Sharing the kinetic energy among the terms of the potential 0.25 ln r + 10r² + r⁴

In the continuum in three dimensions, H = −∇² + V(r) (ħ = 1, mass ½), with V(r) = 0.25 ln r + 10r² + r⁴. Bound the lowest level E for ℓ = 0, ℓ = 4 and ℓ = 6 by splitting H into three one-term problems. Errors, in brackets, are relative to the kinetic energy.

Bounds are rounded outwards (lower ones down, upper ones up), and the scaled levels ε are rounded down. Errors come from the printed numbers.

Give each term a share x of T = −∇². The lowest level of a sum is at least the sum of the lowest levels, which by scaling are 0.25[ε − ½ ln(0.25/x)] for 0.25 ln r, √10 √x ε for 10r² and x^(2/3) ε for r⁴. Each ε is the level for coefficients of unit size. It depends on λ, where the centrifugal term is (λ² − ¼)/r². For r², ε = 2 + 2λ. Validated node counts bound ε from below in the other cases. The best shares make ⟨T⟩ equal in the pieces' own ground states. Next, λ²/r² can have its own shares y, so that a piece's kinetic part is proportional to x(−d²/dr² − 1/(4r²)) + yλ²/r², and its own λ is λ√(y/x). The best y make the pieces agree on ⟨1/r²⟩ too. Moments are uncertified, as is a piece's slack, which is its energy in the true state minus its lowest level. Errors are measured from the middle of the true level's interval.

For ℓ = 0, λ = 0.5, and the true level has 9.68617 < E < 9.68618, ⟨T⟩ ≈ 5.14 and ⟨1/r²⟩ ≈ 6.80. With ε = 1.04433, 3 and 3.79967, equal shares give 0.297 + 5.477 + 1.827, or E ≥ 7.60 (41%), and ⟨T⟩ ≈ 0.375, 8.22 and 3.65. Shares 0.0244, 0.8556 and 0.12 give −0.0298 + 8.7752 + 0.9244, or E ≥ 9.669 (0.33%), with ⟨T⟩ ≈ 5.12, 5.13 and 5.14, and ⟨1/r²⟩ ≈ 8.33, 6.84 and 6.20. With both kinds of share:
term | x | y | own λ | ε | level | ⟨1/r²⟩ | share of slack
0.25 ln r | 0.019 | 0.0356 | 0.68441 | 1.18418 | −0.0261 | 6.81 | 29%
10r² | 0.851 | 0.8644 | 0.50392 | 3.00784 | 8.7744 | 6.80 | 9%
r⁴ | 0.13 | 0.1 | 0.43853 | 3.61278 | 0.9271 | 6.80 | 62%
This sums to E ≥ 9.675 (0.22%), so y removes 35% of the error. The radial function exp(−½(r/b)²) has ⟨H⟩ ≈ 1.5/b² + 0.00456125 + 0.25 ln b + 15b² + 3.75b⁴. At b = 0.54 that is 5.144033 − 0.149485 + 4.374000 + 0.318865, so E ≤ 9.6875 (0.026%).

For ℓ = 4, λ = 4.5, and the true level has 37.852409 < E < 37.852410, ⟨T⟩ ≈ 20.3 and ⟨1/r²⟩ ≈ 0.812. With ε = 2.49711, 11 and 19.3012, equal shares give 0.66 + 20.08 + 9.28, or E ≥ 30.0 (39%), and ⟨T⟩ ≈ 0.375, 30.1 and 18.6. Shares 0.00617, 0.73783 and 0.256 give 0.1616 + 29.8793 + 7.7818, or E ≥ 37.822 (0.15%), with ⟨T⟩ ≈ 20.3, 20.2 and 20.3, and ⟨1/r²⟩ ≈ 0.864, 0.818 and 0.790. With both kinds of share:
term | x | y | own λ | ε | level | ⟨1/r²⟩
0.25 ln r | 0.0031 | 0.00688 | 6.7039 | 2.84979 | 0.16369 | 0.811
10r² | 0.6769 | 0.74912 | 4.7340 | 11.4679 | 29.83638 | 0.812
r⁴ | 0.32 | 0.244 | 3.9295 | 16.7694 | 7.84544 | 0.811
This sums to E ≥ 37.8455 (0.034%), so y removes 77% of the error. The radial function r⁴ exp(−½(r/b)^2.1) has ⟨H⟩ ≈ 6.2776223/b² + 0.185414 + 0.25 ln b + 48.206033b² + 27.26292b⁴. At b = 0.556 that is 20.306992 + 0.038667 + 14.902220 + 2.605383, so E ≤ 37.85327 (0.0042%).

For ℓ = 6, λ = 6.5, and the true level has 52.71024 < E < 52.71025, ⟨T⟩ ≈ 28.6 and ⟨1/r²⟩ ≈ 0.581. With ε = 2.82191, 15 and 28.8151, equal shares give 0.74 + 27.39 + 13.85, or E ≥ 41.9 (38%), and ⟨T⟩ ≈ 0.375, 41.1 and 27.7. Shares 0.00438, 0.69062 and 0.305 give 0.1999 + 39.4195 + 13.0563, or E ≥ 52.675 (0.12%), with ⟨T⟩ ≈ 28.5, 28.5 and 28.5, and ⟨1/r²⟩ ≈ 0.609, 0.585 and 0.570. With both kinds of share:
term | x | y | own λ | ε | level | ⟨1/r²⟩
0.25 ln r | 0.0021 | 0.00475 | 9.7758 | 3.19644 | 0.20167 | 0.581
10r² | 0.6179 | 0.70125 | 6.9245 | 15.849 | 39.39680 | 0.581
r⁴ | 0.38 | 0.294 | 5.7174 | 24.9809 | 13.10581 | 0.581
This sums to E ≥ 52.7042 (0.021%), so y removes 83% of the error. The radial function r⁶ exp(−½(r/b)^2.1) has ⟨H⟩ ≈ 8.677393/b² + 0.225534 + 0.25 ln b + 64.842825b² + 47.38586b⁴. At b = 0.551 that is 28.58157 + 0.07653 + 19.68635 + 4.36772, so E ≤ 52.7122 (0.0068%).